Two-sided Dirac bounds for a quark with scalar confinement

In the continuum in three dimensions (ħ = c = 1, unit mass), the radial Dirac equations are G′ + κG/r = (1 + S + E − V)F and F′ − κF/r = (1 + S − E + V)G, with V = −0.8/√(r² + 1) and S = 2r^(3/2). Bound the lowest level above −1 for κ = −1, κ = −2 and κ = 1. Errors are relative to E.

Bounds are rounded outwards (lower ones down, upper ones up). Errors come from the printed numbers.

Eliminating F shows that Q = ∫[(G′ + κG/r)²/(1 + S + E − V) + (1 + S − E + V)G²] dr vanishes on an eigenfunction. Its denominator is positive for E > −1, as V ≤ S. Completing the square with any guess y(r) for −F/G gives Q ≥ ∫(1 + y²)(L − E)G² dr, where L = V + ((1 + S)(1 − y²) + y′ − 2κy/r)/(1 + y²). So E ≥ inf L. Since Q falls as E rises, any G with Q < 0 at a trial energy puts a level below it (Talman's minimax). Averages are taken in G². From a simple start, and with coefficients from convex optimization, each step adds the term that does best and can be rounded and proved in interval arithmetic, with near ties going to the shorter formula. A few of the others, picked by rank, are compared with it, using unrounded and uncertified optima. The tables give L at a few radii, the lower bound's error, and the time to round and prove it. Errors are measured from the middle of a validated node count's interval.

Take κ = −1.
1. With y = 0.4, L = V + (0.84(1 + S) + 0.8/r)/1.16 ≥ 1.86, tightest at r ≈ 0.59.
2. Adding r/(4 + r²) removes 97% of the error. That gain would be 95% as large with e^(−r) and 34% with 1/(0.2 + r). With y = 0.02 + 2.4r/(4 + r²), y′ + 2y/r = 0.04/r + 2.4(12 + r²)/(4 + r²)² and L ≥ 2.262, tightest at r ≈ 0.32 and 0.91.
3. Adding r/(2 + r) removes 81% of the error. That gain would be 46% as large with e^(−r) and 10% with r e^(−0.5r). With y = 0.0007 + 0.9r/(4 + r²) + 0.9795r/(2 + r), y′ + 2y/r = 0.0014/r + 0.9(12 + r²)/(4 + r²)² + 1.959(3 + r)/(2 + r)² and L ≥ 2.2717, tightest at r ≈ 0.42 and 1.1.
4. Adding r/(0.04 + r²) removes 57% of the error. That gain would be 81% as large with r e^(−10r) and 29% with 1/(0.5 + r). With y = 0.01 + 0.85r/(4 + r²) + 0.9898r/(2 + r) − 0.00325r/(0.04 + r²), y′ + 2y/r = 0.02/r + 0.85(12 + r²)/(4 + r²)² + 1.9796(3 + r)/(2 + r)² − 0.08125(3 + 25r²)/(1 + 25r²)² and L ≥ 2.273, tightest at r ≈ 0.20, 0.47 and 1.1.
A node count gives 2.273991 < E < 2.273992.
step | L(0.1) | L(0.39) | L(0.66) | L(0.98) | L(1) | error | time
1 | 6.87 | 2.10 | 1.88 | 2.26 | 2.30 | 18% | 20 ms
2 | 2.432 | 2.265 | 2.270 | 2.264 | 2.265 | 0.53% | 70 ms
3 | 2.3102 | 2.2719 | 2.2739 | 2.2727 | 2.2725 | 0.10% | 0.2 s
4 | 2.3031 | 2.27319 | 2.27356 | 2.27311 | 2.27306 | 0.044% | 0.5 s
G = r e^(−2.2r) has ⟨V + S⟩ ≈ 0.5995 and ⟨2.2²/(3.52 + S − V)⟩ ≈ 0.9135, whose sum is below 1.52, so E ≤ 2.52 (11%). G = r e^(−1.46r²) has ⟨V + S⟩ ≈ 0.4788582 and ⟨(2.92r)²/(3.27452 + S − V)⟩ ≈ 0.7956586, whose sum is below 1.27452, so E ≤ 2.27452 (0.023%). The Schrödinger equation gives about 3.376, rest mass included, which these bounds exclude even without the node count.

Take κ = −2.
1. With y = 0.4, L = V + (0.84(1 + S) + 1.6/r)/1.16 ≥ 2.85, tightest at r ≈ 0.79.
2. Adding r/√(4 + r²) removes 93% of the error. That gain would be 99% as large with r/(4 + r²). With y = 0.08 + 0.843r/√(4 + r²), y′ + 4y/r = 0.32/r + 3.372(5 + r²)/(4 + r²)^(3/2) and L ≥ 3.149, tightest at r ≈ 0.75 and 2.2.
3. Adding r e^(−5r) removes 94% of the error. That gain would be 96% as large with e^(−2r). With y = 0.089 + 0.8264r/√(4 + r²) − 0.565r e^(−5r), y′ + 4y/r = 0.356/r + 3.3056(5 + r²)/(4 + r²)^(3/2) + 2.825(r − 1)e^(−5r) and L ≥ 3.1706, tightest at r ≈ 0.40 and 0.86.
A node count gives 3.172076 < E < 3.172077.
step | L(0.3) | L(0.59) | L(0.86) | L(1.2) | L(2) | error | time
1 | 4.79 | 3.03 | 2.88 | 3.27 | 5.15 | 10% | 20 ms
2 | 3.470 | 3.164 | 3.152 | 3.167 | 3.153 | 0.73% | 90 ms
3 | 3.1826 | 3.1721 | 3.1706 | 3.1719 | 3.1734 | 0.047% | 0.2 s
G = r² e^(−2.9r) has ⟨V + S⟩ ≈ 1.1056 and ⟨2.9²/(4.39 + S − V)⟩ ≈ 1.2783, whose sum is below 2.39, so E ≤ 3.39 (6.9%). G = r² e^(−1.54r²) has ⟨V + S⟩ ≈ 1.0394000 and ⟨(3.08r)²/(4.17268 + S − V)⟩ ≈ 1.1332797, whose sum is below 2.17268, so E ≤ 3.17268 (0.019%).

Take κ = 1.
1. With y = −0.62/r + 0.6, y′ − 2y/r = 1.86/r² − 1.2/r and L ≥ 3.01, tightest at r ≈ 0 and 0.85.
2. Adding e^(−r) removes 99% of the error. That gain would be 96% as large with r/(4 + r²). With y = −0.568/r + 0.913 − 0.9456e^(−r), y′ − 2y/r = 1.704/r² − 1.826/r + 0.9456(2 + r)e^(−r)/r and L ≥ 3.3558, tightest at r ≈ 0.43 and 1.0.
3. Adding r/√(4 + r²) removes 95% of the error. That gain would be 97% as large with r/(1 + r²). With y = −0.5815/r + 0.744 − 0.71019e^(−r) + 0.2152r/√(4 + r²), y′ − 2y/r = 1.7445/r² − 1.488/r + 0.71019(2 + r)e^(−r)/r − 0.4304(2 + r²)/(4 + r²)^(3/2) and L ≥ 3.35903, tightest at r ≈ 0.44, 0.76 and 1.2.
A node count gives 3.359193 < E < 3.359195.
step | L(0.2) | L(0.47) | L(0.79) | L(1.1) | L(2) | error | time
1 | 3.95 | 3.67 | 3.03 | 3.21 | 5.14 | 10% | 90 ms
2 | 3.3816 | 3.3561 | 3.3578 | 3.3563 | 3.4429 | 0.10% | 0.2 s
3 | 3.36094 | 3.35905 | 3.35905 | 3.35906 | 3.3745 | 0.0049% | 0.5 s
G = r² e^(−2.8r) has ⟨V + S⟩ ≈ 1.2064 and ⟨(3/r − 2.8)²/(4.57 + S − V)⟩ ≈ 1.3586, whose sum is below 2.57, so E ≤ 3.57 (6.3%). G = r² e^(−1.5r²) has ⟨V + S⟩ ≈ 1.075429 and ⟨(3/r − 3r)²/(4.3605 + S − V)⟩ ≈ 1.284975, whose sum is below 2.3605, so E ≤ 3.3605 (0.039%).

Without the node counts, the best bounds above put E(−2) − E(−1) between 0.8960 and 0.8997, and E(1) − E(−2) between 0.1863 and 0.1899, which fixes the sign of this spin–orbit splitting.